Free energy of close-packed polydisperse rods on the square lattice

Each edge of the infinite square lattice is empty (0) or carries a bond (1). A vertex has Boltzmann weight 3 with one bond; 2 with two bonds in line; and is otherwise forbidden. Bound κ = lim Z^(1/N), where Z sums these weights on a rectangle of N vertices, with the outgoing edges free. The free energy per vertex is −kT ln κ.

Bounds are rounded outwards (lower ones down, upper ones up). Gaps and percentages come from the printed numbers.

Let λₙ and μₙ be the growth factors of Z per row on an open strip and on a cylinder, with rows of n vertices. Building Z column by column instead uses a matrix S that is symmetric, because the weights are mirror symmetric. Rayleigh's principle for S, with half of a strip as trial vector, gives κ^(n−m) ≥ λₙ/λₘ for even m < n, and tr Sⁿ gives κⁿ ≤ μₙ for even n (Calkin–Wilf).

Each growth factor is the top eigenvalue of a transfer matrix T, in which a row stands for the n edges that lead to the next. Rows equivalent under spatial symmetry form one class. Entry (i, j) sums the weights of all rows of class j that can follow one of class i. Rows that are forbidden, or that nothing can follow, are left out.

With no vertices a row is one free edge, so λ₀ = 2.
Strip of 1, on 0, 1: T = [8 3; 3 2], so λ₁ = 5 + 3√2 ≈ 9.2426.
Strip of 2, on 00, 01, 11: T = [34 18 9; 9 15 6; 9 12 4] has the characteristic factor x³ − 53x² + 391x + 327, so λ₂ ≈ 43.930.
Cylinder of 2, joined both ways round, on 00, 01, 11: T = [22 0 9; 0 9 6; 9 12 4] has the characteristic factor x² − 22x − 117, so μ₂ = 11 + √238 ≈ 26.427.
Strip of 3, on 000, 001, 010, 011, 101, 111: T = [140 90 27 54 0 27; 45 30 27 45 0 18; 27 54 18 36 27 18; 27 45 18 30 18 12; 0 0 27 36 0 12; 27 36 18 24 12 8] maps (24, 10, 9, 8, 3, 7) to (5124, 2109, 1845, 1638, 615, 1454), so 1638/8 ≤ λ₃ ≤ 5124/24. Numerically, λ₃ ≈ 211.00.
Cylinder of 3, on 000, 001, 011, 111: T = [62 81 0 27; 27 18 27 18; 0 27 36 12; 27 54 36 8] maps (53, 24, 13, 30) to (6040, 2754, 1476, 3435), so 1476/13 ≤ μ₃ ≤ 2754/24. Numerically, μ₃ ≈ 114.24.
Strip of 4, on 0000, 0001, 0010, 0011, 0101, 0110, 0111, 1001, 1011, 1111: T = [586 342 270 270 0 81 162 81 0 81; 171 195 135 90 0 81 135 54 0 54; 135 135 171 171 81 54 108 0 81 54; 135 90 171 141 54 54 90 0 54 36; 0 0 81 54 81 54 90 0 54 36; 81 162 108 108 108 36 72 81 108 36; 81 135 108 90 90 36 60 54 72 24; 81 108 0 0 0 81 108 36 0 36; 0 0 81 54 54 54 72 0 36 24; 81 108 108 72 72 36 48 36 48 16], so λ₄ ≈ 1018.0.
Cylinder of 4, on 0000, 0001, 0011, 0101, 0111, 1111: T = [322 216 324 0 0 81; 54 198 108 0 81 54; 81 108 117 0 108 36; 0 0 0 81 108 36; 0 81 108 54 108 24; 81 216 144 72 96 16] maps (290, 107, 104, 22, 54, 127) to (160475, 59310, 57618, 12186, 29967, 70378), so 160475/290 ≤ μ₄ ≤ 29967/54. Numerically, μ₄ ≈ 553.87.

Each eigenvalue lies between a Rayleigh quotient and the largest ratio (Tv)ᵢ/vᵢ of a positive vector (Collatz–Wielandt), and what follows uses those enclosures unrounded, or the exact values. The table skips some odd n, takes the best m, and gives the least gap so far in ln κ over the estimated entropy, Δ ≈ 0.556 per vertex.
n | m | κ ≥ | κ ≤ | gap/Δ | time
1 | 0 | 4.6213 | – | – | <0.01 s
2 | 0 | 4.6866 | 5.1408 | 17% | <0.01 s
3 | 2 | 4.8030 | – | 12% | <0.01 s
4 | 2 | 4.8138 | 4.8513 | 1.4% | <0.01 s
5 | 4 | 4.8328 | – | 0.69% | <0.01 s
6 | 4 | 4.8343 | 4.8387 | 0.16% | <0.01 s
8 | 6 | 4.83732 | 4.83788 | 0.021% | <0.01 s
10 | 8 | 4.837731 | 4.837804 | 0.0027% | 0.01 s
12 | 10 | 4.8377879 | 4.8377978 | 0.00037% | 0.03 s
14 | 12 | 4.8377958 | 4.8377972 | 5.2×10⁻⁵% | 0.1 s
16 | 14 | 4.83779693 | 4.83779712 | 7.1×10⁻⁶% | 0.7 s

In ln κ, the row n = 4 lies 0.89% of Δ below the best lower bound and 0.50% above the best upper one, whereas the naive λ₄^(1/4) = 5.649 lies 28% above the upper.

Altogether 1.576459437 ≤ ln κ ≤ 1.576459477. Averaging each vertex weight independently, like Pauling, gives κ ≈ 4 × 16/16 = 4.0000, whose logarithm lies 34% of Δ below the lower bound.